Weighted Anderson clusters for the spin-1 Heisenberg diamond chain with bonds between its nodes

Each cell n ∈ ℤ has spins aₙ, bₙ and cₙ of length 1 (ħ = 1), and

H = Σₙ [aₙ·bₙ + aₙ·cₙ + bₙ·aₙ₊₁ + cₙ·aₙ₊₁ + bₙ·cₙ + aₙ·aₙ₊₁].

Bound the ground-state energy per cell, e, by sharing each coupling among its copies in a finite cluster, equally and then optimally.

Gaps come from the printed, rounded bounds.

If the translates of K add up to H, then e is at least K's lowest level. All bounds are verified and rounded outwards. On the consecutive sites a₁, b₁, c₁, a₂, b₂ (written a₁…b₂), equal shares give

K = (1/2) (a₁·b₁ + a₂·b₂) + a₁·c₁ + b₁·a₂ + c₁·a₂ + b₁·c₁ + a₁·a₂.

The lowest sectors of K begin at −4 for total spin 0 (6 multiplets), −(7 + √7)/2 ≈ −4.823 for 1 (15), −3.898 for 2 (15) and −1.928 for 3 (10). So e ≥ −4.823.

The lowest multiplet has ⟨a₁·b₁⟩ = 1.00 and ⟨a₂·b₂⟩ = −1.14. To first order, moving part of a positive coupling to a copy with a higher mean raises the level. Optimizing and rounding gives

K = a₁·b₁ + a₁·c₁ + b₁·a₂ + c₁·a₂ + b₁·c₁ + a₁·a₂.

The lowest sectors of K begin at −3 for total spin 0, −4 for 1, −3 for 2 and −1 for 3. So e ≥ −4. These shares leave b₂ out altogether.

Matrix-product states of bond dimension χ give e ≤ −3.259 (χ = 2), −3.302 (χ = 4), −3.359 (χ = 8), −3.388 (χ = 16) and −3.401 (χ = 32 to 48). For 8 of the 13 clusters tried, picked by their results, the table has the lower bound with equal shares, that level's total spin, and the bound with optimized shares. A gap is the distance to −3.401 as a fraction of |e| ≈ 3.401.

cluster | spins | states | equal shares | total spin | gap | optimized | gap | time
a₁…a₂ | 4 | 81 | −4 | degenerate | 18% | −4 | 18% | 0.01 s
a₁…b₂ | 5 | 243 | −4.823 | 1 | 42% | −4 | 18% | 0.02 s
a₁…c₂ | 6 | 729 | −4 | degenerate | 18% | −4 | 18% | 0.01 s
a₁…a₃ | 7 | 2187 | −3.50001 | degenerate | 2.9% | −3.50001 | 2.9% | 0.1 s
b₁…b₃ | 7 | 2187 | −4.936 | 0 | 45% | −4.00001 | 18% | 0.1 s
c₁…c₃ | 7 | 2187 | −4.936 | 0 | 45% | −4.00001 | 18% | 0.07 s
a₁…b₃ | 8 | 6561 | −4.288 | 0 | 26% | −3.50001 | 2.9% | 0.4 s
a₁…c₃ | 9 | 19683 | −3.725 | degenerate | 9.5% | −3.50001 | 2.9% | 1 s

So −3.50001 ≤ e ≤ −3.401. The lower bound comes from the row a₁…a₃, whose shares are listed below. The cluster c₁…c₃, which cuts a₁·c₁, b₁·a₂, b₁·c₁, a₁·a₂ on the left and b₃·a₄, c₃·a₄, a₃·a₄ on the right, leaves an optimized gap of 0.59901, which is 6.0 times the 0.09901 of a₁…a₃, which cuts b₀·a₁, c₀·a₁, a₀·a₁ on the left and a₃·b₃, a₃·c₃, a₃·a₄ on the right.

On a₁…a₃, the rounded shares below, listed from left to right, prove e ≥ −3.50001. At the optimum, some state of the lowest level gives all copies of a term one mean. The means are uncertified.

term | copies' means at equal shares (averaged over several lowest states) | new shares | common mean at the optimum | trial state
aₙ·bₙ | −0.58, −0.46 | 0.5, 0.5 | 0.000 | −0.00004
aₙ·cₙ | −0.81, −0.57 | 0.5, 0.5 | 0.000 | 0.00004
bₙ·aₙ₊₁ | −0.51, −0.95 | 0.5, 0.5 | −0.00002 | 0.00004
cₙ·aₙ₊₁ | −0.37, −0.80 | 0.5, 0.5 | 0.00002 | −0.00004
bₙ·cₙ | −0.75, −0.48 | 0.5, 0.5 | −2.000 | −2.000
aₙ·aₙ₊₁ | −0.52, −0.19 | 0.5, 0.5 | −1.500 | −1.401

With coupling J on aₙ·aₙ₊₁, the cluster a₁…b₂ has these rounded best shares. The upper bounds use χ ≤ 16.

J | equal-share bound | shares of aₙ·bₙ | e ≥ | e ≤
0.25 | −4.480 | 0.6, 0.4 | −4.431 | −3.687
0.5 | −4.404 | 0.75, 0.25 | −4.244 | −3.509
1.5 | −5.571 | 1, 0 | −5 | −4.081
2 | −6.425 | 1, 0 | −6 | −4.774